The anatomy of a DQG certificate for the H₈²⁺ cube at 1 Å, (6e, 8o)

The 8 protons form a cube with the edge 1 Å. H is the Coulomb Hamiltonian of 6 electrons in all 8 orbitals of STO-6G, taken as natural orbitals of the lowest ¹Ag. This finite model is defined by its integrals in double precision, and its lower bounds say nothing about the continuum.

Orbitals (D2h labels):
1 (ag), 2 (b₂u), 3 (b₃u), 4 (b₁u): σ
5 (b₂g), 6 (b₃g), 7 (ag), 8 (b₁u): σ*

The determinant Φ with occupations |22200000⟩ lies at −2.6293 hartree. E is H's lowest singlet eigenvalue, in millihartree (mEh) from there, and −E will be called the correlation energy. Which spin and symmetry blocks of the D, Q and G conditions carry the lower bound, and which squares hold its slack?

Energy bounds are rounded outwards (lower ones down, upper ones up). The gaps and percentages that follow come from the printed numbers, except the channels' shares in Φ and Ψ, which are rounded to add up to 100%.

⟨H⟩ is linear in the one- and two-electron density matrices (the moments), so its minimum under conditions that every state obeys is a lower bound, here certified in interval arithmetic. The minimizing moments are called the optimum. With annihilators a, occupations n = a†a and their total N, ⟨B†B⟩ ≥ 0 for any linear combination B of monomials aa (D), a†a† (Q) or a†a (G). For aaa (T1) or a†aa (T2), the three-electron terms cancel in ⟨B†B + BB†⟩ ≥ 0. T2′ is ⟨B†B + CC†⟩ ≥ 0, where C is of type a†aa and B adds single annihilators to it. The moments are spin-invariant, and obey the sum rules ⟨X(N − 6)⟩ = ⟨XS_z⟩ = 0 for X = 1 or a†a. So the 6 electrons form 6 singlet and 9 triplet pairs, and the 10 holes 15 and 30. The singlet operators are P(p,q) = (a_p↑a_q↓ + a_q↑a_p↓)/√2, P(p,p) = a_p↑a_p↓ and C(p,q) = (a†_p↑a_q↑ + a†_p↓a_q↓)/√2, and the triplets are represented by R(p,q) = a_p↑a_q↑ and M(p,q) = a†_p↑a_q↓. Each condition thus splits into a singlet and a triplet channel, which are matrices with a row for each operator.

Full CI (176 ¹Ag functions) gives a state Ψ with the leading weights |22200000⟩ 0.619, |22020000⟩ 0.155, |20220000⟩ 0.155, |12111000⟩ 0.018, |11210100⟩ 0.018, |22010001⟩ 0.0039 and occupations 1.954, 1.630, 1.630, 0.686, 0.034, 0.034, 0.021, 0.012. Another singlet has practically the same energy, so an optimum may resemble a mixture of states more than Ψ. Ψ proves E ≤ −160.42 and is numerically exact, so a lower bound's gap to that is its own slack. DQG gives E ≥ −208.6 in 0.05 s, a gap of 48.18 mEh, or 30% of the correlation energy.

The multipliers found write H − L = Σ w B†B, with L the bound and w ≥ 0 in mEh, up to the sum rules and the spin average. So in Φ the squares add up to −L = 208.6 mEh. These are the largest, with the leading terms of each normalized B (all such details are uncertified).
block | terms of B that annihilate Φ | its other terms | w | ⟨B†B⟩ in Φ | product
G singlet B₁u | 0.57 C(2,6) + 0.57 C(3,5) − 0.53 C(1,4) + … | −0.18 C(4,1) + 0.13 C(5,3) + 0.13 C(6,2) | 728 | 0.067 | 48.8
Q singlet Ag | 0.52 P†(2,2) + 0.52 P†(3,3) − 0.42 P†(1,1) | 0.52 P†(4,4) + … | 96.4 | 0.28 | 27.0
D singlet Ag | 0.74 P(4,8) + 0.39 P(1,7) + 0.38 P(5,5) + … | −0.11 P(2,2) + 0.11 P(3,3) | 629 | 0.023 | 14.5
D singlet Ag | 0.89 P(8,8) + 0.24 P(5,5) + 0.24 P(6,6) + … | 0.08 P(2,2) + 0.08 P(3,3) + 0.06 P(1,1) | 801 | 0.016 | 12.8
That is 49% of the sum.

In Ψ they add up to the gap, and the bound would be exact if every B annihilated Ψ. These are the largest there.
block | terms of B that annihilate Φ | its other terms | w | ⟨B†B⟩ in Ψ | product
G singlet B₂u | 0.57 C(2,7) + 0.57 C(4,6) − 0.53 C(1,2) + … | 0.13 C(7,2) | 728 | 0.0096 | 6.99
G singlet B₃u | 0.57 C(3,7) − 0.57 C(4,5) + 0.53 C(1,3) + … | 0.13 C(7,3) | 728 | 0.0096 | 6.99
G triplet B₂u | 0.72 M(1,2) − 0.40 M(2,7) − 0.40 M(4,6) + … | 0.07 M(7,2) | 274 | 0.0077 | 2.11
G triplet B₃u | 0.72 M(1,3) + 0.40 M(3,7) − 0.40 M(4,5) + … | −0.07 M(7,3) | 274 | 0.0077 | 2.11
That is 38% of the sum.

Each channel's share of those two sums, over all its squares before rounding, and the bound without it:
channel | rows | in Φ | in Ψ | E ≥ without it | factor on the gap
D singlet | 36 | 27% | 17% | −245.5 | ×1.77
D triplet | 28 | < 1% | 15% | −242.8 | ×1.71
Q singlet | 36 | 24% | 8% | −238.1 | ×1.61
Q triplet | 28 | < 1% | < 1% | −208.6 | ×1.00
G singlet | 64 | 44% | 42% | −475 | ×6.53
G triplet | 64 | 5% | 18% | −214.7 | ×1.13

Without the G singlet, the optimum violates G, for example on orbitals 1, 2, 3, 4 [σ] and 5, 6 [σ*]. Take B₁ = a†₅↑a₃↑, B₂ = a†₂↓a₆↓ and B₃ = a†₁↑a₄↑.
rounded mean of | Ψ | optimum
B₁†B₁ = n₃↑(1−n₅↑) = n₃↑ − n₃↑n₅↑ | 0.811 | 0.594
B₂†B₂ = (1−n₂↓)n₆↓ = n₆↓ − n₂↓n₆↓ | 0.013 | 0.057
B₃†B₃ = (1−n₁↑)n₄↑ = n₄↑ − n₁↑n₄↑ | 0.016 | 0.014
B₁†B₂ = a†₃↑a₅↑a†₂↓a₆↓ = −a†₂↓a†₃↑a₆↓a₅↑ | −0.022 | −0.188
B₁†B₃ = a†₃↑a₅↑a†₁↑a₄↑ = a†₁↑a†₃↑a₅↑a₄↑ | 0.026 | 0.118
B₂†B₃ = a†₆↓a₂↓a†₁↑a₄↑ = −a†₁↑a†₆↓a₄↑a₂↓ | −0.003 | 0.012
For B = B₁ + 2B₂ − 2B₃, the last column gives ⟨B†B⟩ = 0.594 + 4×0.057 + 4×0.014 − 4×0.188 − 4×0.118 − 8×0.012 = −0.442, against 0.759 in Ψ.

Without the D singlet, the optimum violates D, for example on orbitals 6, 7 [σ*]. Take B₁ = a₇↓a₇↑ and B₂ = a₆↓a₆↑.
rounded mean of | Ψ | optimum
B₁†B₁ = n₇↑n₇↓ | 0.009 | 0.005
B₂†B₂ = n₆↑n₆↓ | 0.005 | 0.001
B₁†B₂ = a†₇↑a†₇↓a₆↓a₆↑ | 0.004 | −0.019
In the last column the cross term's size exceeds the Cauchy–Schwarz limit √(0.005×0.001) = 0.002. For B = B₁ + B₂, ⟨B†B⟩ = 0.005 + 0.001 − 2×0.019 = −0.032, against 0.022 in Ψ.

Without the D triplet, the optimum violates D, for example on orbitals 2 [σ] and 6 [σ*]. For B = a₆↑a₂↑, B†B = n₂↑n₆↑ has the mean 0.004 in Ψ, but −0.012 in that optimum.

Without the Q singlet, the optimum violates Q, for example on orbitals 3, 4 [σ]. Take B₁ = a†₄↑a†₄↓ and B₂ = a†₃↑a†₃↓.
rounded mean of | Ψ | optimum
B₁†B₁ = (1−n₄↑)(1−n₄↓) = 1 − n₄↑ − n₄↓ + n₄↑n₄↓ | 0.634 | 0.341
B₂†B₂ = (1−n₃↑)(1−n₃↓) = 1 − n₃↑ − n₃↓ + n₃↑n₃↓ | 0.174 | 0.019
B₁†B₂ = a₄↓a₄↑a†₃↑a†₃↓ = a†₃↑a†₃↓a₄↓a₄↑ | −0.315 | −0.322
In the last column the cross term's size exceeds the Cauchy–Schwarz limit √(0.341×0.019) = 0.080. For B = B₁ + B₂, ⟨B†B⟩ = 0.341 + 0.019 − 2×0.322 = −0.284, against 0.178 in Ψ.

Without the G triplet, the optimum violates G, for example on orbitals 4 [σ] and 5 [σ*]. Take B₁ = a†₄↑a₄↓ and B₂ = a†₅↑a₅↓.
rounded mean of | Ψ | optimum
B₁†B₁ = (1−n₄↑)n₄↓ = n₄↓ − n₄↑n₄↓ | 0.0235 | 0.0081
B₂†B₂ = (1−n₅↑)n₅↓ = n₅↓ − n₅↑n₅↓ | 0.0116 | 0.0021
B₁†B₂ = a†₄↓a₄↑a†₅↑a₅↓ = a†₄↓a†₅↑a₅↓a₄↑ | −0.0074 | −0.0069
In the last column the cross term's size exceeds the Cauchy–Schwarz limit √(0.0081×0.0021) = 0.0041. For B = B₁ + B₂, ⟨B†B⟩ = 0.0081 + 0.0021 − 2×0.0069 = −0.0036, against 0.0203 in Ψ.

Dropping a single symmetry block of G gives these lower bounds, and factors on the gap.
symmetry | rows | singlet | triplet
Ag | 12 | −219.4 (×1.22) | −210.0 (×1.03)
B₁g | 4 | −208.6 (×1.00) | −209.7 (×1.02)
B₂g | 8 | −214.4 (×1.12) | −208.6 (×1.00)
B₃g | 8 | −214.4 (×1.12) | −208.6 (×1.00)
Au | 4 | −208.9 (×1.01) | −208.6 (×1.00)
B₁u | 12 | −384 (×4.64) | −211.9 (×1.07)
B₂u | 8 | −280.2 (×2.49) | −211.1 (×1.05)
B₃u | 8 | −280.2 (×2.49) | −211.1 (×1.05)

Adding three-index channels to DQG, one at a time:
added | rows | E ≥ | gap closed | seconds
T1 doublet | 168 | −199.0 | 20% | 0.09
T1 quartet | 56 | −207.7 | 1.9% | 0.06
T2′ doublet | 520 | −168.06 | 84% | 0.3
T2′ quartet | 224 | −197.0 | 24% | 0.1
all four | 968 | −168.02 | 84% | 0.5